Bounding an observable with 2-RDM conditions: the out-of-plane π electrons of the molecule B=NC1=NC=C1 with its C5–C6 bond stretched to 1.50 Å

The molecule C₃H₃BN₂ (SMILES B=NC1=NC=C1, with its heavy atoms numbered from the left), with its C5–C6 bond stretched from 1.33 to 1.50 Å. Bond lengths in Å: B–N2 1.25; C3–N4 1.29. We keep 6 electrons in 6 atom-centred combinations of RHF/6-31G orbitals, and freeze the other 34. They are 1 = p(B), 2 = p(N2), 3 = p(C3), 4 = p(N4), 5 = p(C5), 6 = p(C6).

H = Σ h_pq E_pq + ½ Σ (pq|rs)(E_pq E_rs − δ_qr E_ps), where E_pq = a_p†a_q + b_p†b_q, and a and b annihilate up and down electrons. Our bounds are for this finite model, defined by these rounded integrals, with h_pq = h_qp, (pq|rs) = (qp|rs) = (rs|pq) and all others zero. Repulsion integrals under 2 were replaced by their mean field. All energies are in millihartree.
h11 = −1121, h22 = −1833, h33 = −1888, h44 = −1795, h55 = −1521, h66 = −1572, h12 = −155, h13 = 17, h14 = −4, h15 = −2, h16 = −3, h23 = −132, h24 = 12, h25 = 3, h26 = 13, h34 = −140, h35 = −18, h36 = −98, h45 = −100, h46 = −3, h56 = −102
(11|11) = 498, (11|22) = 338, (11|33) = 191, (11|44) = 142, (11|55) = 113, (11|66) = 135, (22|22) = 757, (22|33) = 351, (22|44) = 213, (22|55) = 156, (22|66) = 193, (33|33) = 656, (33|44) = 350, (33|55) = 244, (33|66) = 298, (44|44) = 718, (44|55) = 307, (44|66) = 226, (55|55) = 615, (55|66) = 305, (66|66) = 593
(12|12) = 6, (23|23) = 4, (34|34) = 5, (36|36) = 3, (45|45) = 2, (56|56) = 5
(11|23) = −3, (11|34) = −2, (22|12) = −14, (22|14) = −2, (22|23) = −10, (22|24) = 6, (22|25) = 3, (22|34) = −6, (22|35) = −2, (22|36) = −3, (33|12) = −3, (33|23) = −6, (33|34) = −10, (33|36) = −5, (33|46) = 4, (44|14) = 4, (44|23) = −6, (44|24) = 6, (44|34) = −12, (44|35) = 3, (44|36) = −3, (44|45) = −3, (44|46) = 9, (44|56) = −3, (55|23) = −4, (55|25) = 3, (55|36) = 2, (55|45) = −3, (55|46) = 4, (55|56) = −13, (66|23) = −3, (66|34) = −2, (66|35) = 3, (66|45) = −2, (66|46) = 8, (66|56) = −12

We want two-sided bounds on A = S1·S3, the spin correlation of p(B) and p(C3), in the lowest singlet. Which conditions matter for it? The variational 2-RDM (two-electron reduced density matrix) lower bound, or bootstrap, is a semidefinite program. Its unknowns are the one- and two-body moments (expectation values), and it minimizes ⟨H⟩ under conditions that the true state meets. The moments that it finds, the minimizer, need not be those of any state. They can be taken real, and averaged over spin rotations. We start with the sum rules ⟨N⟩ = 6, ⟨E_pq N⟩ = 6⟨E_pq⟩ and ⟨S²⟩ = 0, and with ⟨O†O⟩ ≥ 0 for every O that removes two electrons (the P condition), adds two (Q) or moves one (G). To bound A, we minimize ⟨A⟩ or ⟨−A⟩ instead, with the ceiling ⟨H⟩ ≤ −6830.21, which is just above the energy of the trial state. At each step we try further conditions, going on to larger ones, up to a limit, if none gains much. We shortlist them by their results, and from that list keep the cheapest that narrows the range at least nine tenths as much as the best. Tables also give the gain in the energy bound.

For orbital 1, say, α1 = a1†a1, β1 = b1†b1, α1′ = 1 − α1, n1 = E11, m1 = 2 − n1, q1 = n1 − 1, S1 is its spin, and s1 projects on single occupation. A configuration lists the number of electrons in each orbital. We compare with a trial state, here the lowest singlet eigenvector, at −6830.220. Its main configurations, with their weights rounded down, are 111111 24.9%, 021111 19.6%, 020211 7.9%, 110211 6.5%, 111102 4.4%, 021102 3.5%. Numbers are computed in floating point unless they are called proved. Proved bounds are rounded outwards. Unproved energies and gains can be off by 1 in their last digit, as we round them so that they add up. Working uses the printed numbers, an expectation value given without working uses the unrounded moments, and a 0 may be a small number rounded.

The trial state has ⟨A⟩ = 0.0379. Adding λA to H, made Hermitian, would change its energy by λ⟨A⟩ − ½χλ² to second order, with χ = 0.196 per hartree. So actual states with a small extra energy g can shift ⟨A⟩ by about √(2χg). P, Q and G bound the energy by −6837.672, which is g = 7.462 below the ceiling, and that suggests a range of ±0.0541. Diagonalizing H + λA for all λ shows that actual singlet states within that g shift it by −0.0630 and +0.0475 at most.

Step 1. The range is −0.0319 to 0.0871, a width of 0.1190. We always look at the end that is further from the trial state's value. Here that is the lower end, the minimizer of ⟨A⟩. We show a few of the moments, rounded, in units of 10⁻⁴. We mostly pick ones that differ a lot from the trial state's, or that A or a test below depends on.
moment | meaning | trial state | minimizer
q4q5 | excess electrons in p(N4) times excess electrons in p(C5) | −330 | −530
S1·S3 | spin correlation of p(B) and p(C3) | 379 | −319
S1·S4 | spin correlation of p(B) and p(N4) | −852 | −136
S4·S6 | spin correlation of p(N4) and p(C6) | 385 | 227
E31 | an electron from p(B) to p(C3) | 478 | 983
E41 | an electron from p(B) to p(N4) | −2707 | −2293
E54 | an electron from p(N4) to p(C5) | 992 | 1239
Against the trial state, the minimizer changes the terms of H that move no electrons by −8.93. Among the others, it saves most on moving an electron from p(N4) to p(C5) (−5.39).

In the first two steps we search separately for broken equations ⟨[H, E_pq]⟩ = 0, and may reserve a numbered test for one of them, even if other kinds of test promise more. To find the other numbered tests, we scan thousands of simple inequalities at the minimizer, and pick a few that it breaks, favouring short ones with a large estimated gain.

(1) An eigenstate's energy doesn't change to first order when p(B) is rotated into p(C3), so ⟨[H, E31]⟩ = 0. We write out the commutator's largest terms, with the moments as plain numbers, and add the others last.
⟨[H, E31]⟩ = ⟨−154 E21 + 169 E32 − 559 E31 − 160 E41 + 465 E31n3 + 307 E31m1 + 208 E31q4 + …⟩ = −154(0.7841) + 169(0.3602) − 559(0.0983) − 160(−0.2293) + 465(0.0742) + 307(0.0955) + 208(0.0954) + (−14.54) ≈ −9.01, which is impossible.

(2) An odd number of electrons in p(N4), p(C5) and p(C6) leaves a net spin. With Y = q4 + q5 + q6 and T = S4 + S5 + S6, Y + 2Tz is odd, so its square is at least 1, and averaging over rotations gives 3Y² + 4T² ≥ 3.
⟨Y²⟩ = ⟨3 − s4 − s5 − s6 + 2 q4q5 + 2 q4q6 + 2 q5q6⟩ = 30000 − 6718 − 7640 − 7673 + 2(−530) + 2(322) + 2(−2057) = 3439
⟨T²⟩ = ⟨¾ s4 + ¾ s5 + ¾ s6 + 2 S4·S5 + 2 S4·S6 + 2 S5·S6⟩ = ¾(6718) + ¾(7640) + ¾(7673) + 2(−689) + 2(227) + 2(−5407) ≈ 4785
⟨3Y² + 4T² − 3⟩ = 3(3439) + 4(4785) − 30000 = −543, which is impossible. The trial state gives 414.

Erdahl's T2 condition is ⟨O†O + OO†⟩ ≥ 0 for any sum O of products of a creator followed by two annihilators. The three-body terms cancel.
(3) This tests the amplitude for moving two electrons from p(C3) to p(N2) and p(N4) with the T2 operators u = b3†a1a2, v = b4†a1a3 and w = b2†a1a3, writing (u,v) for ⟨u†v + vu†⟩.
(u,u) = ⟨α1α2β3′ + α1′α2′β3⟩ = ⟨¼ + ¼ q1q2 − ¼ q1q3 − ¼ q2q3 + ⅓ S1·S2 + ⅓ S1·S3 + ⅓ S2·S3⟩ = 259
(v,v) = ⟨α1α3β4′ + α1′α3′β4⟩ = ⟨¼ + ¼ q1q3 − ¼ q1q4 − ¼ q3q4 + ⅓ S1·S3 + ⅓ S1·S4 + ⅓ S3·S4⟩ = 2088
(w,w) = ⟨α1β2′α3 + α1′β2α3′⟩ = ⟨¼ − ¼ q1q2 + ¼ q1q3 − ¼ q2q3 + ⅓ S1·S2 + ⅓ S1·S3 + ⅓ S2·S3⟩ = 2639
(u,v) = ⟨−a2†b4†b3a3⟩ = ⟨−½ E23E43⟩ = −728
(u,w) = ⟨−a3†b3†b2a2⟩ = ⟨−½ E32²⟩ = −141
(v,w) = ⟨b4†b2 − b4†b2α1 − b4†b2α3⟩ = ⟨−⅙ E42 − ⅓ E42q1 − ⅓ E42q3 − ⅙ E12E41 − ⅙ E32E43⟩ = −378
For O = 11u + 4v + w, (O,O) = 121(259) + 16(2088) + 2639 + 88(−728) + 22(−141) + 8(−378) = −2804, which is impossible. The trial state gives 7385.

T1 is like T2, but for products of three annihilators. Three sets in braces give the orbitals for each of O's three factors. Doublet or quartet limits O to that spin. We can ask that a few orbitals have a positive reduced density matrix, with only the electron numbers and spins that the other orbitals can complete. Its higher moments are new unknowns, shared with any other condition on those orbitals. The Brillouin conditions are ⟨[H, E_pq]⟩ = 0, which holds in any eigenstate.
A condition's cost is its number of Lagrange multipliers: one for an equation or inequality, and r(r + 1)/2 for each spin block with r rows, which makes 2034 for P, Q and G.
To search for good orbitals for a type of condition, we estimate the gains of many choices for the end that we look at, solve with up to three of the most promising, and list the best for that end. Other candidates may just take the orbitals of a numbered test. In all we solve with 11 conditions, and list 8.
condition | cost | energy gain | least ⟨A⟩ | greatest ⟨A⟩ | width
(1) alone | 1 | 0.000 | −0.0309 | 0.0869 | 0.1178
Brillouin conditions | 15 | 0.000 | −0.0291 | 0.0845 | 0.1136
(2) for every choice of orbitals | 20 | 0.000 | −0.0305 | 0.0871 | 0.1176
T1 on {2}{1,2}{1,3,5} | 39 | 0.552 | −0.0217 | 0.0858 | 0.1075
T2 on {2,3,4}†{1}{2,3} | 99 | 0.000 | −0.0309 | 0.0871 | 0.1180
density matrix of {4,5,6} | 105 | 0.297 | −0.0281 | 0.0861 | 0.1142
T2 on {1,2,3,4}†{1}{2,3} | 172 | 0.161 | −0.0299 | 0.0871 | 0.1170
quartet T1 | 210 | 1.448 | −0.0189 | 0.0848 | 0.1037
The Brillouin conditions close 0% of the energy gap, and 5% of the range. We keep quartet T1.

Step 2. We look at the lower end, the minimizer of ⟨A⟩.
moment | meaning | trial state | minimizer
s2 | p(N2) singly occupied | 5306 | 5475
S1·S3 | spin correlation of p(B) and p(C3) | 379 | −189
S1·S4 | spin correlation of p(B) and p(N4) | −852 | −202
E54 | an electron from p(N4) to p(C5) | 992 | 1094
E21m1 | an electron from p(B) to p(N2), times holes in p(B) | 6267 | 6338

(4) This tests the amplitude for moving an electron from p(B) to p(N2) with the T1 operators u = a1a2b2, v = a1b1a2 and w = a2b2a3.
(u,u) = ⟨α1α2β2 + α1′α2′β2′⟩ = ⟨½ − ½ s2 + ½ q1q2⟩ = 193
(v,v) = ⟨α1β1α2 + α1′β1′α2′⟩ = ⟨½ − ½ s1 + ½ q1q2⟩ = 469
(w,w) = ⟨α2β2α3 + α2′β2′α3′⟩ = ⟨½ − ½ s2 + ½ q2q3⟩ = 1657
(u,v) = ⟨b2†b1 − b2†b1α1 − b2†b1α2⟩ = ⟨−½ E21n2 + ½ E21m1⟩ = 239
(u,w) = ⟨−a3†a1 + a3†a1α2 + a3†a1β2⟩ = ⟨½ E31q2⟩ = −436
(v,w) = ⟨−a3†b2†b1a1⟩ = ⟨−½ E21E31⟩ = −113
For O = 9u − 4v + 2w, (O,O) = 81(193) + 16(469) + 4(1657) − 72(239) + 36(−436) − 16(−113) = −1331, which is impossible. The trial state gives 2933.

T2′ extends T2 by letting each of its two squares add its own single annihilators, on any of the same orbitals, to O. Braces limit O to some orbitals. A triangle inequality says that the probabilities of an occupation pattern on three spin orbitals and of its opposite have a nonnegative sum.
We solve with 21 conditions, and list 10.
condition | cost | energy gain | least ⟨A⟩ | greatest ⟨A⟩ | width
Brillouin conditions | 15 | 0.000 | −0.0161 | 0.0823 | 0.0984
T1 on {2}{1,2}{1,3} | 16 | 0.048 | −0.0178 | 0.0847 | 0.1025
density matrix of {1,2,3} | 105 | 1.075 | −0.0118 | 0.0794 | 0.0912
(4) for every choice of orbitals | 120 | 0.000 | −0.0180 | 0.0848 | 0.1028
doublet T1 on {1,2,3,4} | 210 | 0.881 | −0.0130 | 0.0816 | 0.0946
T1 on {1,2,3,5} | 220 | 0.958 | −0.0115 | 0.0817 | 0.0932
all triangle inequalities | 440 | 0.000 | −0.0189 | 0.0848 | 0.1037
T2′ on {3,4,5}†{4,5,6}{4,5,6} | 675 | 0.388 | −0.0154 | 0.0827 | 0.0981
T2 on {3,4,5,6}†{4,5,6}{4,5,6} | 744 | 0.294 | −0.0159 | 0.0834 | 0.0993
T1 on {1,3,4}{1,2,4,5}{2,3,4,5} | 796 | 2.652 | −0.0013 | 0.0768 | 0.0781
We keep T1 on {1,3,4}{1,2,4,5}{2,3,4,5}.

Step 3. We look at the lower end, the minimizer of ⟨A⟩.
moment | meaning | trial state | minimizer
S1·S3 | spin correlation of p(B) and p(C3) | 379 | −13
S1·S4 | spin correlation of p(B) and p(N4) | −852 | −362
S2·S4 | spin correlation of p(N2) and p(N4) | 190 | −137
E43 | an electron from p(C3) to p(N4) | 7911 | 7969
E63 | an electron from p(C3) to p(C6) | 808 | 896

We solve with 26 conditions, and list 10. From a long list like this one we also drop some at random, but never the best of all for that end.
condition | cost | energy gain | least ⟨A⟩ | greatest ⟨A⟩ | width
Brillouin conditions | 15 | 0.050 | 0.0006 | 0.0750 | 0.0744
T1 on {4,5,6} | 37 | 0.096 | −0.0007 | 0.0757 | 0.0764
quartet T1 on {1,2,3,4,5} | 55 | 0.000 | −0.0013 | 0.0768 | 0.0781
quartet T2 on {3,4,5,6} | 300 | 0.219 | 0.0007 | 0.0747 | 0.0740
density matrices of {1,2,3}, {1,2,4}, {1,2,5} and {4,5,6} | 420 | 0.273 | 0.0008 | 0.0745 | 0.0737
T2 on {4,5,6} | 423 | 0.002 | −0.0012 | 0.0766 | 0.0778
T1 on {2,3,4,5,6} | 875 | 0.788 | 0.0052 | 0.0716 | 0.0664
T2 on {3,4,5,6} | 2380 | 0.477 | 0.0027 | 0.0733 | 0.0706
all of T1 | 2695 | 2.117 | 0.0145 | 0.0611 | 0.0466
T2′ on {3,4,5,6} | 2928 | 0.760 | 0.0048 | 0.0716 | 0.0668
We keep all of T1.

Step 4. We look at the lower end, the minimizer of ⟨A⟩.
moment | meaning | trial state | minimizer
S1·S3 | spin correlation of p(B) and p(C3) | 379 | 145
S1·S4 | spin correlation of p(B) and p(N4) | −852 | −520
S2·S4 | spin correlation of p(N2) and p(N4) | 190 | −2
E21 | an electron from p(B) to p(N2) | 7918 | 7965
E43 | an electron from p(C3) to p(N4) | 7911 | 8013

Three-positivity is ⟨O†O⟩ ≥ 0 for every O with terms of degree one and three, with the three-body moments as new unknowns.
We solve with 17 conditions, and list 8.
condition | cost | energy gain | least ⟨A⟩ | greatest ⟨A⟩ | width
Brillouin conditions | 15 | 0.000 | 0.0158 | 0.0600 | 0.0442
T2 on {1,2} | 39 | 0.000 | 0.0145 | 0.0611 | 0.0466
density matrix of {1,2,3} | 105 | 0.025 | 0.0147 | 0.0608 | 0.0461
all triangle inequalities | 440 | 0.000 | 0.0145 | 0.0611 | 0.0466
density matrix of {3,4,5,6} | 860 | 0.474 | 0.0207 | 0.0566 | 0.0359
T1 on {1,2,3,4,5} | 875 | 0.000 | 0.0145 | 0.0611 | 0.0466
three-positivity on {1,2,3} | 1094 | 0.009 | 0.0146 | 0.0609 | 0.0463
T2 on {3,4,5,6}†{5,6}{3,4,5,6} | 1386 | 0.000 | 0.0146 | 0.0611 | 0.0465
We keep the density matrix of {3,4,5,6}.

For comparison, we add whole conditions to P, Q and G in place of ours.
condition | cost | energy gap | width | width with the Brillouin conditions too
all of T1 | 2695 | 1.235 | 0.0466 | 0.0442
all of T2′ | 30201 | 0.133 | 0.0151 | 0.0142

For the conditions that we kept, the Lagrange multipliers write A and −A as constants plus terms with nonnegative expectation values (sum-of-squares certificates, too long to print). Rounding them and the trial state, checking in exact arithmetic and rounding the result outwards proves 0.0207 ≤ ⟨A⟩ ≤ 0.0566.